Sharing out the kinetic energy in HeH₃⁴⁺ as a kite

Nuclei 1,2 (charge 1) are at height z = 0, 0.5 from the z axis, at azimuths 0° and 180°; nucleus 3 (charge 1) is at (0,0,1.3); nucleus 4 (charge 2) is at (0,0,−0.8). They are held fixed. An electron in ℝ³, at distances r₁, …, r₄ from them, has H = −½Δ − 1/r₁ − 1/r₂ − 1/r₃ − 2/r₄ in atomic units. How well do fragments of fewer than 4 nuclei bound its ground energy E from below?

Bounds are rounded outwards (lower ones down, upper ones up). Gaps, and the percentages of them closed, come from the printed bounds.

The point group C₂v makes the sites within {1,2} equivalent. The distances are
site | to 1 | to 2 | to 3 | to 4
1 | 0 | 1 | 1.39 | 0.943
3 | 1.39 | 1.39 | 0 | 2.1
4 | 0.943 | 0.943 | 2.1 | 0

If H is an average of Hamiltonians with charges on fewer sites, E is at least the average of their ground energies, since H's ground state is a trial state for each of these fragments. If each fragment's weight is shared among its images under C₂v, it's enough to match the total charges 2 on {1,2}, 1 on {3} and 2 on {4}. Single atoms do best with charge 5 each and the weights 2/5, 1/5 and 2/5, which gives E ≥ −12.5. For more sites, a search with linear programs picks weights, and charges in steps of 0.5. Pairs are certified in spheroidal coordinates, larger fragments by Birman–Schwinger.

With nearest-neighbour pairs:
−½Δ − 3/r₁ − 3/r₃ (sites 1.39 apart) ≥ −7.027, weight 1/3
−½Δ − 1.5/r₁ − 3/r₄ (sites 0.943 apart) ≥ −6.163, weight 2/3
The charges add up: (1/3)(3) + (2/3)(1.5) = 2 on {1,2}; (1/3)(3) = 1 on {3}; (2/3)(3) = 2 on {4}. So E ≥ −(1/3)(7.027) − (2/3)(6.163) ≥ −6.451.

With all pairs:
−½Δ − 2.5/r₁ − 2.5/r₂ (sites 1 apart) ≥ −6.212, weight 1/5
−½Δ − 2.5/r₁ − 2.5/r₄ (sites 0.943 apart) ≥ −6.385, weight 2/5
−½Δ − 2.5/r₃ − 2.5/r₄ (sites 2.1 apart) ≥ −4.444, weight 2/5
The charges add up: (1/5)(5) + (2/5)(2.5) = 2 on {1,2}; (2/5)(2.5) = 1 on {3}; (2/5)(2.5) + (2/5)(2.5) = 2 on {4}. So E ≥ −(1/5)(6.212) − (2/5)(6.385) − (2/5)(4.444) ≥ −5.574.

With triples:
−½Δ − 1.5/r₁ − 1.5/r₂ − 2/r₄ (sites 1, 0.943, 0.943 apart) ≥ −5.540, weight 1/2
−½Δ − 1/r₁ − 2/r₃ − 2/r₄ (sites 1.39, 0.943, 2.1 apart) ≥ −4.233, weight 1/2
The charges add up: (1/2)(3) + (1/2)(1) = 2 on {1,2}; (1/2)(2) = 1 on {3}; (1/2)(2) + (1/2)(2) = 2 on {4}. So E ≥ −(1/2)(5.540) − (1/2)(4.233) ≥ −4.887.

All 4 nuclei together, with 14 Sturmian shells each, give −4.7822 ≤ E ≤ −4.7744 in 1.1 s. Gaps are measured from −4.7744.
fragments | site sets tried | lower | gap/(−E) | previous gap closed | added time
atoms | 3 | −12.5 | 162% | – | –
nearest-neighbour pairs | 2 | −6.451 | 35% | 78% | 0.2 s
all pairs | 4 | −5.574 | 17% | 52% | 0.1 s
triples | 3 | −4.887 | 2.4% | 86% | 7.8 s

By weight, the chosen pairs are 1.42 apart, against 1.29 over all 6 pairs. Searching again without one pair and its equivalents takes −5.574 to −6.451 for {3,4}, −6.213 for {1,4} and −5.781 for {1,2}. The pair bound lets each fragment choose its own state, with these uncertified moments:
state | ⟨−½Δ⟩ | ⟨1/r⟩ at 1,2 | ⟨1/r⟩ at 3 | ⟨1/r⟩ at 4
{1,2}, charges 2.5, 2.5 | 3.26 | 1.89 | – | –
{1,4}, charges 2.5, 2.5 | 3.38 | 1.95 | – | 1.95
{3,4}, charges 2.5, 2.5 | 2.78 | – | 1.45 | 1.45
all 4 | 2.2 | 1.28 | 0.580 | 1.91
On average they pay 3.12 of kinetic energy for 8.69 of attraction, where the real state pays 2.2 for 7.0.

The nuclei repel by at least 7.628, so the −6.451 from nearest-neighbour pairs, unlike the atoms' bound, puts this geometry above −2, the energy of He⁺ and 3 distant bare nuclei.